A lower bound from overlapping impurity models for a 15-site piece of the square lattice in the attractive Hubbard model

The sites, with one orbital each, lie on a square grid:

 1   2
 3   4   5   6   7
     8       9  10
    11  12  13
        14  15

The 18 nearest-neighbour bonds are 1–2, 3–4–5–6–7, 9–10, 11–12–13, 14–15, 1–3, 2–4, 4–8, 6–9, 7–10, 8–11, 9–13, 12–14 and 13–15. The Hamiltonian is H = −t Σ hᵢⱼ + Σ εᵢnᵢ + U Σ nᵢ↑nᵢ↓, where hᵢⱼ = Σσ (c†ᵢσ cⱼσ + h.c.) hops along a bond. Here t = 1 and U = −3, so energies are in units of t. The site energy εᵢ is 3 on site 1, and 0 elsewhere.

We bound E₀, the lowest energy of this finite lattice model with 15 electrons, by writing H as small impurity models plus free electrons.

Bounds are rounded outwards (lower ones down, upper ones up, after a tiny safety margin that can shift even round values). Gaps and their percentages come from the printed numbers.

The one-electron levels are −2.512, −2.137, −1.989, −1.049, −0.673, −0.448, −0.086, 0, 0.392, 0.545, 0.952, 1.842, 2.017, 2.483 and 3.664, so 15 free electrons leave an open shell, with one in the orbital at 0. The best determinant found gives −30.878 and a matrix-product state of bond dimension 320 gives E₀ ≤ −32.115. The difference, 1.237, serves as the correlation energy.

Let P be the spin-summed density matrix of free electrons at a temperature τ. For τ = 0.5, the best of seven tried for single sites, the chemical potential is 0.11 and the occupations, each rounded from its full value, are 1.99, 1.98, 1.97, 1.82, 1.66, 1.51, 1.20, 1.11, 0.73, 0.59, 0.32, 0.06, 0.04, 0.02 and under 0.01. In P, site i is tied to just one other orbital, its bath fᵢ ∝ Σ Pᵢⱼcⱼ over j ≠ i. Since −3n↑n↓ = −1.5(n − 1)² − 1.5(n − 1), we take from H, for each site, the two-orbital piece −1.5(nᵢ − 1)² − vΣσ(c†ᵢσfᵢσ + h.c.) + a(nᵢ − 1) + b(Σσ f†ᵢσfᵢσ − 1), with fᵢ normalized. What remains has no interaction, and the lowest energies of all the parts add up to a lower bound, although the fᵢ overlap. A piece's lowest energy is taken over all electron numbers. Below, fᵢ is row i of 100P, rounded and without its smallest entries, for the first of the equivalent sites; v, a and b are tuned; and the slack is the piece's mean in the symmetry-averaged trial state less its bound.

sites | fᵢ ∝ | v | a | b | energy ≥ | slack
1 | 30c₂ + 30c₃ + 14c₄ − 7c₅ − 7c₈ − 3c₆ − 3c₁₁ | 0.36 | 0.61 | 0.07 | −2.1801 | 0.020
2, 3 | 45c₄ + 30c₁ − 7c₁₁ − 6c₆ + 5c₃ − 4c₅ − 4c₈ | 0.3 | −0.12 | −0.09 | −1.7143 | 0.104
4 | 45c₂ + 45c₃ + 45c₅ + 44c₈ + 14c₁ − 6c₁₂ − 5c₇ − 3c₉ + 3c₁₅ | 0.79 | 0.07 | −0.03 | −2.5061 | 0.173
5 | 55c₆ + 45c₄ − 17c₁₀ − 7c₁ − 6c₁₁ − 4c₂ − 4c₃ − 4c₁₃ + 3c₁₄ | 0.44 | −0.06 | −0.03 | −1.9081 | 0.104
6 | 55c₅ + 44c₇ + 37c₉ − 6c₂ − 6c₃ − 6c₈ − 4c₁₅ − 3c₁ − 3c₁₀ | 0.47 | −0.04 | −0.04 | −1.9526 | 0.149
7 | 53c₁₀ + 44c₆ − 15c₁₃ + 6c₁₄ − 5c₄ − 4c₉ + 3c₁₁ | 0.34 | −0.04 | −0.03 | −1.7628 | 0.122
8 | 59c₁₁ + 44c₄ − 7c₁ − 7c₁₄ − 6c₆ − 5c₁₃ − 4c₂ − 4c₃ + 3c₁₀ − 3c₁₂ | 0.44 | −0.03 | −0.01 | −1.9071 | 0.251
9 | 50c₁₃ + 45c₁₀ + 37c₆ − 15c₁₄ − 4c₇ − 4c₁₁ − 3c₄ | 0.44 | −0.02 | −0.01 | −1.9065 | 0.132
10 | 53c₇ + 45c₉ − 17c₅ − 5c₁₅ − 4c₁₂ − 3c₆ + 3c₈ | 0.38 | −0.03 | −0.03 | −1.8178 | 0.128
11 | 59c₈ + 52c₁₂ − 16c₁₅ − 7c₂ − 7c₃ − 6c₅ − 4c₉ − 3c₁ + 3c₇ | 0.66 | −0.08 | −0.09 | −2.2683 | 0.129
12 | 52c₁₁ + 44c₁₄ + 38c₁₃ − 6c₄ − 4c₁₀ − 4c₁₅ − 3c₈ | 0.4 | 0.01 | 0.03 | −1.8476 | 0.289
13 | 50c₉ + 45c₁₅ + 38c₁₂ − 15c₇ − 5c₈ − 4c₅ − 4c₁₄ | 0.46 | 0 | 0.01 | −1.9372 | 0.134
14 | 53c₁₅ + 44c₁₂ − 15c₉ − 7c₈ + 6c₇ − 4c₁₃ + 3c₅ | 0.38 | −0.03 | −0.02 | −1.8181 | 0.131
15 | 53c₁₄ + 45c₁₃ − 16c₁₁ − 5c₁₀ − 4c₆ − 4c₁₂ + 3c₄ | 0.34 | −0.03 | −0.02 | −1.7628 | 0.222

The 15 pieces add up to at least −29.0037. H's one-body matrix less theirs has eigenvalues e = −1.390, −0.953, −0.712, 0.040, 0.046, 0.067, 0.069, 0.071, 0.072, 0.073, 0.125, 0.594, 0.988, 1.389 and 2.811, and the remainder is Σ e(n − 1) over those orbitals, plus Σεᵢ + (U/2)(15 − 15) = 3. With 15 electrons Σ e(n − 1) is at least −8.885, so E₀ ≥ 3 − 8.885 − 29.0037 = −34.8887. The 15 pieces' slacks add up to 2.192, which is 79% of the 2.7737 between this and the upper bound.

With P unrounded, τ sets how far the baths reach. A piece can also be a bond with its baths (orthogonalized to it and each other), any one-body terms and tuned shares of U. Each bound is found and verified in about 0.4 s for sites and 2.4 s for bonds, and gaps are shares of the correlation energy.

τ | neighbours' share of Σ Pᵢⱼ², i ≠ j | E₀ ≥ from 15 sites | gap | E₀ ≥ from 18 bonds | gap
0.1 | 81% | −35.700 | 290% | −34.378 | 183%
0.2 | 86% | −35.367 | 263% | −34.149 | 164%
0.3 | 90% | −35.120 | 243% | −33.933 | 147%
0.5 | 95% | −34.865 | 222% | −33.666 | 125%
0.7 | 97% | −34.871 | 223% | −33.543 | 115%
1 | 99% | −35.035 | 236% | −33.463 | 109%
2 | 99.9% | −35.388 | 265% | −33.599 | 120%

Without baths, the bounds and gaps are −40.289 (661%) for sites, −38.037 (479%) for bonds, −36.070 (320%) for triples and −34.303 (177%) for connected sets of four. At best, −33.463 ≤ E₀ ≤ −32.115. At other U, the best of those temperatures give:

U | best determinant | E₀ ≤ | τ | E₀ ≥ from sites | gap | τ | E₀ ≥ from bonds | gap
−1 | −21.809 | −22.028 | 0.2 | −22.921 | 408% | 0.1 | −22.541 | 234%
−2 | −26.063 | −26.849 | 0.5 | −28.761 | 243% | 0.7 | −27.846 | 127%
−4 | −36.353 | −37.761 | 0.7 | −41.162 | 242% | 1 | −39.479 | 122%
−8 | −61.322 | −62.729 | 2 | −67.550 | 343% | 2 | −65.792 | 218%